Order of two Bloch levels at M in a tetragonal lattice with space group P4₂/n

A particle in the infinite continuum has H = −∇² + V, with

V = C₁ − 0.4 C₂
C₁ = sin x sin 2z − sin y sin 2z
C₂ = sin(2x + y) sin z + sin(x − 2y) sin z

The coordinates are the phases bᵢ·r of the cell's reciprocal basis, so ∇² = ∂x² + ∂y² + 0.25∂z², with energies in units of ħ²b₁²/2m. Reciprocal vectors G = (h, j, l) have integer entries, and |G|² = h² + j² + 0.25l².

At Bloch vector k = (1/2, 1/2, 0), sector A is odd under (x, y, z) → (−y + π, x, −z + π). Sector B is odd under (−y, x + π, z + π). Bound their lowest levels, E_A and E_B, and Δ = E_B − E_A.

Bounds are rounded outwards (lower ones down, upper ones up), and each term in a sum's upper bound is rounded up. Percentages, and bounds on Δ for this V, come from the printed numbers.

Term by term V ≥ −(1×2 + 0.4×2) = −2.8, and subdividing the cell proves V ≥ v = −2.05.

Sector A has symmetrized waves of kinetic energy 0.5, 0.75, 0.75, …, of which seven are needed.

function | kinetic energy t | mean square
f₁ = sin(x/2 + y/2) − cos(x/2 − y/2) | 0.5 | 1
f₂ = cos(3x/2 + y/2) sin z − sin(x/2 − 3y/2) sin z | 2.75 | 1/2
f₃ = cos(3x/2 + y/2) sin 2z + sin(x/2 − 3y/2) sin 2z | 3.5 | 1/2
f₄ = sin(3x/2 − y/2) sin 2z − cos(x/2 + 3y/2) sin 2z | 3.5 | 1/2
f₅ = sin(3x/2 + 3y/2) sin z + cos(3x/2 − 3y/2) sin z | 4.75 | 1/2
f₆ = sin(5x/2 + y/2) sin z − cos(x/2 − 5y/2) sin z | 6.75 | 1/2
f₇ = cos(5x/2 + 3y/2) sin z + sin(3x/2 − 5y/2) sin z | 8.75 | 1/2

C₁f₁ = −(1/2) f₃ − (1/2) f₄
C₂f₁ = (1/2) f₂ − (1/2) f₅ − (1/2) f₆ − (1/2) f₇
Vf₁ = −0.2 f₂ − 0.5 f₃ − 0.5 f₄ + 0.2 f₅ + 0.2 f₆ + 0.2 f₇

So f₁ has energy θ = 0.5, and squared couplings (after normalization) w₂ = 0.2²/2 = 0.02, w₃ = 0.5²/2 = 0.125, w₄ = 0.5²/2 = 0.125, w₅ = 0.2²/2 = 0.02, w₆ = 0.2²/2 = 0.02 and w₇ = 0.2²/2 = 0.02. W = V − v is nonnegative with mean 2.05 in f₁, so Cauchy–Schwarz gives W ≥ |Wf₁⟩⟨Wf₁|/⟨f₁, Wf₁⟩ (Aronszajn). This rank-one term lifts the lowest level of −∇² + v from −1.55 to at least E, for any E between that and the next level, −1.3, at which Σ w/(t + v − E) ≤ 2.05²/(E + 1.55) − 2.05. At E = −1.31 the left side is 0.02/2.01 + 0.25/2.76 + 0.02/4.01 + 0.02/6.01 + 0.02/8.01 ≤ 0.010 + 0.091 + 0.005 + 0.004 + 0.003 = 0.113 and the right is at least 15.46, so E_A ≥ −1.31. V averages 0 in f₃, so f₁ + u f₃ has energy (0.5 − 0.5 u + 1.75 u²)/(1 + 0.5 u²), and u = 0.16 gives E_A ≤ 0.46.

Sector B starts at t = 0.5, 0.75, 0.75, …, of which eight are needed.

function | t | mean square
g₁ = cos(x/2 + y/2) + sin(x/2 − y/2) | 0.5 | 1
g₂ = cos(x/2 + y/2) sin 2z + sin(x/2 − y/2) sin 2z | 1.5 | 1/2
g₃ = sin(3x/2 + y/2) sin z + cos(x/2 − 3y/2) sin z | 2.75 | 1/2
g₄ = sin(3x/2 + y/2) sin 2z − cos(x/2 − 3y/2) sin 2z | 3.5 | 1/2
g₅ = cos(3x/2 − y/2) sin 2z + sin(x/2 + 3y/2) sin 2z | 3.5 | 1/2
g₆ = cos(3x/2 + 3y/2) sin z + sin(3x/2 − 3y/2) sin z | 4.75 | 1/2
g₇ = cos(5x/2 + y/2) sin z − sin(x/2 − 5y/2) sin z | 6.75 | 1/2
g₈ = sin(5x/2 + 3y/2) sin z − cos(3x/2 − 5y/2) sin z | 8.75 | 1/2

C₁g₁ = g₂ + (1/2) g₄ − (1/2) g₅
C₂g₁ = (1/2) g₃ + (1/2) g₆ − (1/2) g₇ + (1/2) g₈
Vg₁ = g₂ − 0.2 g₃ + 0.5 g₄ − 0.5 g₅ − 0.2 g₆ + 0.2 g₇ − 0.2 g₈

Here θ = 0.5, and w₂ = 1²/2 = 0.5, w₃ = 0.2²/2 = 0.02, w₄ = 0.5²/2 = 0.125, w₅ = 0.5²/2 = 0.125, w₆ = 0.2²/2 = 0.02, w₇ = 0.2²/2 = 0.02 and w₈ = 0.2²/2 = 0.02. Now W has mean 2.05, and E = −1.31 lies between −1.55 and −1.3. The sum is 0.5/0.76 + 0.02/2.01 + 0.25/2.76 + 0.02/4.01 + 0.02/6.01 + 0.02/8.01 ≤ 0.658 + 0.010 + 0.091 + 0.005 + 0.004 + 0.003 = 0.771, against 2.05²/0.24 − 2.05 ≥ 15.46, so E_B ≥ −1.31. V averages 0 in g₂, so g₁ + u g₂ has energy (0.5 + u + 0.75 u²)/(1 + 0.5 u²), and u = −0.73 gives E_B ≤ 0.14.

So far −1.77 ≤ Δ ≤ 1.45, which leaves the order open. Now let P project on a sector's n functions of least kinetic energy, listed above or not. Ritz's upper bound ignores the rest. Schur's lower bound keeps the couplings to them, but lowers V to −2.05 among them. Aronszajn's lowers W = V + 2.05 ≥ 0 to WP(PWP)⁻¹PW, and also bounds the second level, which Temple's inequality needs.

sector | n | Ritz (upper) | Schur | Aronszajn | Temple | (upper − best lower)/splitting | time
A | 1 | 0.50 | −1.31 | −1.31 | no bound | 464% | 4 ms
A | 3 | 0.50 | −0.56 | −0.56 | no bound | 272% | 4 ms
A | 7 | 0.50 | 0.18 | 0.23 | no bound | 69% | 5 ms
A | 17 | 0.406 | 0.376 | 0.379 | −0.094 | 6.9% | 6 ms
A | 42 | 0.3915 | 0.3869 | 0.3870 | 0.2600 | 1.2% | 13 ms
A | 101 | 0.38810 | 0.38796 | 0.38796 | 0.38104 | 0.036% | 42 ms
A | 215 | 0.3879827 | 0.3879812 | 0.3879812 | 0.3878422 | 0.00038% | 0.1 s
B | 1 | 0.50 | −1.31 | −1.31 | no bound | 464% | 4 ms
B | 3 | 0.26 | −0.94 | −0.73 | no bound | 254% | 4 ms
B | 7 | 0.12 | −0.23 | −0.14 | no bound | 67% | 5 ms
B | 17 | 0.038 | −0.027 | −0.018 | no bound | 14% | 6 ms
B | 42 | 0.0027 | −0.0032 | −0.0029 | −1.8671 | 1.4% | 13 ms
B | 101 | −0.00184 | −0.00200 | −0.00200 | −0.07159 | 0.041% | 36 ms
B | 215 | −0.0019773 | −0.0019790 | −0.0019790 | −0.0033369 | 0.00044% | 0.1 s

Hence −0.3899617 ≤ Δ ≤ −0.3899585, and B is lower. Among all the levels at this k (uncertified), E_A is shared by bands 5 and 6 and E_B is shared by bands 1 and 2.

First-order perturbation theory gives Δ = 0, missing the splitting. Second order gives 0.5 − 0.02/2.25 − 0.25/3 − 0.02/4.25 − 0.02/6.25 − 0.02/8.25 ≈ 0.3974 for A, which is provably too high, by about 2.4% of |Δ|. For B it gives 0.5 − 0.5/1 − 0.02/2.25 − 0.25/3 − 0.02/4.25 − 0.02/6.25 − 0.02/8.25 ≈ −0.1026, which is provably too low, by about 26% of |Δ|.

With λV in place of V, the two unrounded second-order sums predict Δ ≈ −0.5 λ².

λ | predicted | certified Δ
−1 | −0.500 | [−0.390, −0.389]
0.25 | −0.0313 | [−0.0307, −0.0306]
0.5 | −0.125 | [−0.116, −0.115]
1 | −0.500 | [−0.390, −0.389]
2 | −2.00 | [−0.979, −0.978]
4 | −8.00 | [−1.56, −1.54]